CH⁶⁺ at a bond length of 0.6: a moment bootstrap for the energy, and which identities to add

An electron moves around two fixed nuclei on the z axis: A, of charge 6, at z = −0.3, and B, of charge 1, at z = 0.3. Its distances are a from A and b from B. E is the ground-state energy. In atomic units, without the constant Coulomb energy between A and B,
  H = −∇²/2 + V, with V = −6/a − 1/b.
A large variational calculation gives E ≈ −19.6763 (computed), and the continuum starts at 0. The task is to prove a lower bound without a basis set.

Use the prolate spheroidal coordinates λ = 5(a + b)/3 and μ = 5(a − b)/3, and let p = λ² − μ², so that λ ≥ 1, −1 ≤ μ ≤ 1 and V = 50μ/(3p) − 70λ/(3p). The lowest state is unique and has no nodes, so it is a function of λ and μ. With Δ = ∇²,
  |∇λ|² = 100(λ² − 1)/(9p), |∇μ|² = 100(1 − μ²)/(9p), ∇λ·∇μ = 0, Δλ = 200λ/(9p), Δμ = −200μ/(9p).

Let ψ be the lowest state, ⟨X⟩ the mean of X with weight |ψ|², and g = ∇ ln ψ. For any function f, ⟨f(H − E)⟩ = 0, which after integrating by parts reads
  ⟨f|g|²/2 + f(V − E) − Δf/4⟩ = 0.
For any vector field Y, integrating by parts gives
  ⟨Y·g + div Y/2⟩ = 0,
where div(h∇v) = ∇h·∇v + hΔv. Here Y and ∇f must stay bounded near the charges, have no jumps, and grow at most like a power, so that no boundary term is left. The bootstrap keeps a few of these identities, forgets that they come from a wave function, and allows any probability distribution of the configuration and of g that satisfies them. The bound is the lowest energy of any allowed distribution. An identity that this distribution already satisfies can't improve it alone. One that it violates may not either, if other distributions tie with it. To prove a bound, add the identities with multipliers, so that f and Y become sums. Completing the square in g gives
  ⟨f(V − E) − Δf/4 + div Y/2 − |Y|²/(2f)⟩ ≤ 0, provided that f ≥ 0.
So if the function in these brackets is nowhere negative with E₀ in place of E, then (E − E₀)⟨f⟩ ≥ 0, and E ≥ E₀. “Proved” means that this was verified rigorously for all configurations by Bernstein subdivision. Proved bounds are rounded down, and the gaps and their percentages come from the bounds and E as printed. Limits are for ε → 0⁺, and a vanishing probability can still add to a mean that is large there. The distributions are rounded, so they meet even the kept identities only to within about 3% of their terms.

Each round scans a list of 21 simple identities for single additions, taking each f with its matching Y. It also looks for groups, by adding all the identities up to some degree and, if they gain, dropping the least useful in turn. It sets aside additions that gain too little, are numerically doubtful, or would bring more than 6 new identities or 17 in all. Of the rest it keeps the one with the largest estimate of ln(old gap/new gap)/(n + 1), even if another has a better bound. Here n is the number of identities added, and the gap is to the computed E. Any other additions shown are picked afterwards, and only if their bounds are worse and don't nearly tie. The tests on the distributions also come afterwards, and play no part in the choice.

Start with (1) and (2):
  (1) f = 1: ⟨|g|²⟩/2 + 50⟨μ/p⟩/3 − 70⟨λ/p⟩/3 − E = 0.
  (2) Y = ∇λ: ⟨∇λ·g⟩ + 100⟨λ/p⟩/9 = 0.
With f = 1 and Y = 3.6∇λ, E ≥ −72 is proved, which leaves a gap of 52 to the computed E.
The allowed distribution with the lowest energy is about this one (computed), which no wave function has:
  probability 1 at λ = 1/ε + 1, μ = 0 (far away, in the midplane), with g = −3.6∇λ
  probability 7.2ε at λ = 1, μ = ε − 1 (at A), with g = −3.6∇λ

Round 1. Some of the candidate identities, tested on this distribution with E = −72:
  (3) Y = μ∇μ: ⟨μ∇μ·g⟩ + 50⟨1/p⟩/9 − 50⟨μ²/p⟩/3 = 0.
    Here the left side is 0 + 20.0 − 60.0 ≈ −40.0.
  (4) Y = μ²∇μ: ⟨μ²∇μ·g⟩ + 100⟨μ/p⟩/9 − 200⟨μ³/p⟩/9 = 0.
    Here the left side is 0 − 40.0 + 80.0 ≈ 40.0.
  (5) Y = ∇μ: ⟨∇μ·g⟩ − 100⟨μ/p⟩/9 = 0.
    Here the left side is 0 + 40.0 ≈ 40.0.
  (6) Y = λ∇μ: ⟨λ∇μ·g⟩ − 100⟨λμ/p⟩/9 = 0.
    Here the left side is 0 + 40.0 ≈ 40.0.
Adding identities to those kept so far would give (computed):
  (3): E ≥ −23.9
  (4): E ≥ −28.0
  (5): E ≥ −24.5
  (3) and (5): E ≥ −20.2
  (6): E ≥ −37.0
Keep (3) and (5). With f = 1 and Y = 1.86∇λ + (1.518 − 0.27μ)∇μ, E ≥ −20.2 is proved, which leaves a gap of 0.52.
The allowed distribution with the lowest energy is about this one (computed), which no wave function has:
  probability 0.936 at λ = 1.31, μ = −0.78 (0.16 from A), with g = −1.86∇λ − 1.73∇μ
  probability 0.064 at λ = 1.3, μ = 1 (on the axis, 0.090 from B), with g = −1.86∇λ − 1.25∇μ

Round 2. Some of the candidate identities, tested on this distribution with E = −20.2:
  (7) f = λμ: ⟨λμ|g|²⟩/2 + 50⟨λμ²/p⟩/3 − 70⟨λ²μ/p⟩/3 − E⟨λμ⟩ = 0.
    Here the left side is −15.9 + 13.2 + 22.7 − 17.6 ≈ 2.4.
  (8) Y = λμ∇λ: ⟨λμ∇λ·g⟩ + 50⟨λ²μ/p⟩/3 − 50⟨μ/p⟩/9 = 0.
    Here the left side is 11.1 − 16.2 + 3.1 ≈ −2.0.
  (9) f = λ: ⟨λ|g|²⟩/2 − 50⟨λ/p⟩/9 − 70⟨λ²/p⟩/3 + 50⟨λμ/p⟩/3 − E⟨λ⟩ = 0.
    Here the left side is 24.0 − 6.8 − 37.5 − 12.4 + 26.4 ≈ −6.3.
  (10) Y = λ∇λ: ⟨λ∇λ·g⟩ + 50⟨λ²/p⟩/3 − 50⟨1/p⟩/9 = 0.
    Here the left side is −18.1 + 26.8 − 5.2 ≈ 3.5.
  (4) as above.
    Here the left side is −3.87 − 6.29 + 6.85 ≈ −3.31.
  (11) Y = μ∇λ: ⟨μ∇λ·g⟩ + 100⟨λμ/p⟩/9 = 0.
    Here the left side is 8.43 − 8.25 ≈ 0.18.
Adding identities to those kept so far would give (computed):
  (7) and (8): no gain (meaning under about 1% of what is left to gain)
  (9) and (10): no gain
  (4): E ≥ −19.83
  (11): no gain
Keep (4). With f = 1 and Y = 1.835∇λ + (1.62 − 0.275μ − 0.12μ²)∇μ, E ≥ −19.834 is proved, which leaves a gap of 0.16.
The allowed distribution with the lowest energy is about this one (computed), which no wave function has:
  probability 0.743 at λ = 1.31, μ = −0.58 (0.22 from A), with g = −1.84∇λ − 1.74∇μ
  probability 0.24 at λ = 1.31, μ = −1 (on the axis, 0.093 from A), with g = −1.84∇λ − 1.78∇μ
  probability 0.017 at λ = 1.3, μ = 1 (on the axis, 0.090 from B), with g = −1.84∇λ − 1.23∇μ

Round 3. Some of the candidate identities, tested on this distribution with E = −19.834:
  (12) f = μ³: ⟨μ³|g|²⟩/2 − 50⟨μ/p⟩/3 + 100⟨μ³/p⟩/3 − 70⟨λμ³/p⟩/3 + 50⟨μ⁴/p⟩/3 − E⟨μ³⟩ = 0.
    Here the left side is −6.8 + 10.4 − 13.9 + 12.7 + 7.0 − 7.3 ≈ 2.1.
  (13) Y = μ³∇λ: ⟨μ³∇λ·g⟩ + 100⟨λμ³/p⟩/9 = 0.
    Here the left side is 6.10 − 6.05 ≈ 0.05.
  (11) as above.
    Here the left side is 9.13 − 9.07 ≈ 0.06.
  (14) f = μ: ⟨μ|g|²⟩/2 + 50⟨μ/p⟩/9 − 70⟨λμ/p⟩/3 + 50⟨μ²/p⟩/3 − E⟨μ⟩ = 0.
    Here the left side is −11.9 − 3.5 + 19.0 + 9.0 − 13.0 ≈ −0.4.
Adding identities to those kept so far would give (computed):
  (12) and (13): E ≥ −19.770
  (11): no gain
  (11) and (14): E ≥ −19.818
Keep (12) and (13). Leaving one of them out would give, for example (computed):
  (13) alone: no gain
  (12) alone: E ≥ −19.826
With f = 1 + 0.032μ³ and Y = (1.832 + 0.06μ³)∇λ + (1.659 − 0.232μ − 0.12μ²)∇μ, E ≥ −19.773 is proved, which leaves a gap of 0.097.
The allowed distribution with the lowest energy is about this one (computed), which no wave function has:
  probability 0.594 at λ = 1.31, μ = −0.88 (0.13 from A), with g = −1.83∇λ − 1.81∇μ
  probability 0.4 at λ = 1.31, μ = −0.33 (0.29 from A), with g = −1.83∇λ − 1.72∇μ
  probability 0.006 at λ = 1.3, μ = 1 (on the axis, 0.090 from B), with g = −1.83∇λ − 1.27∇μ

Round 4. Some of the candidate identities, tested on this distribution with E = −19.773:
  (10) as above.
    Here the left side is −16.9 + 25.4 − 4.9 ≈ 3.6.
  (15) f = λ²: ⟨λ²|g|²⟩/2 + 50⟨1/p⟩/9 − 50⟨λ²/p⟩/3 − 70⟨λ³/p⟩/3 + 50⟨λ²μ/p⟩/3 − E⟨λ²⟩ = 0.
    Here the left side is 31.0 + 4.9 − 25.4 − 46.6 − 18.0 + 33.9 ≈ −20.2.
  (11) as above.
    Here the left side is 9.16 − 9.15 ≈ 0.01.
  (6) as above.
    Here the left side is −9.30 + 9.15 ≈ −0.15.
  (16) Y = λ²∇λ: ⟨λ²∇λ·g⟩ + 200⟨λ³/p⟩/9 − 100⟨λ/p⟩/9 = 0.
    Here the left side is −22.2 + 44.4 − 12.9 ≈ 9.3.
  (9) as above.
    Here the left side is 23.7 − 6.5 − 35.6 − 13.7 + 25.9 ≈ −6.2.
Adding identities to those kept so far would give (computed):
  (10) and (15): E ≥ −19.705
  (11): no gain
  (6): no gain
  (15) and (16): no gain
  (9) and (10): E ≥ −19.769
Keep (10) and (15). Leaving one of them out would give, for example (computed):
  (15) alone: no gain
With f = 1 + 0.003λ² + 0.035μ³ and Y = (1.7995 + 0.0375λ + 0.07μ³)∇λ + (1.6595 − 0.247μ − 0.13μ²)∇μ, E ≥ −19.707 is proved, which leaves a gap of 0.031.
The allowed distribution with the lowest energy is about this one (computed), which no wave function has:
  probability 0.571 at λ = 1.29, μ = −0.88 (0.12 from A), with g = −1.83∇λ − 1.81∇μ
  probability 0.27 at λ = 1.09, μ = −0.32 (0.23 from A), with g = −1.83∇λ − 1.72∇μ
  probability 0.1 at λ = 2.4, μ = −0.96 (0.43 from A), with g = −1.85∇λ − 1.8∇μ
  probability 0.059 at λ = 2.8, μ = 1 (on the axis, 0.54 from B), with g = −1.87∇λ − 1.21∇μ

Round 5. Some of the candidate identities, tested on this distribution with E = −19.707:
  (7) as above.
    Here the left side is −14.7 + 12.3 + 25.2 − 15.9 ≈ 6.9.
  (8) as above.
    Here the left side is 11.4 − 18.0 + 3.6 ≈ −3.0.
  (9) as above.
    Here the left side is 26.3 − 6.5 − 36.2 − 14.0 + 28.3 ≈ −2.1.
  (17) Y = μ²∇λ: ⟨μ²∇λ·g⟩ + 100⟨λμ²/p⟩/9 = 0.
    Here the left side is −9.90 + 8.21 ≈ −1.69.
  (16) as above.
    Here the left side is −36.8 + 48.3 − 13.0 ≈ −1.5.
Adding identities to those kept so far would give (computed):
  (7) and (8): E ≥ −19.7009
  (9): E ≥ −19.6985
  (17): E ≥ −19.6967
  (16): E ≥ −19.6999
Keep (17). With f = 1 + 0.004λ² + 0.0313μ³ and Y = (1.799 + 0.044λ − 0.009μ² + 0.06μ³)∇λ + (1.6681 − 0.2324μ − 0.12μ²)∇μ, E ≥ −19.698 is proved, which leaves a gap of 0.022.
One more round was tried, but did not end in a better proved bound.

With 10 identities, the gap is 0.041% of the first one, and 0.11% of the binding energy.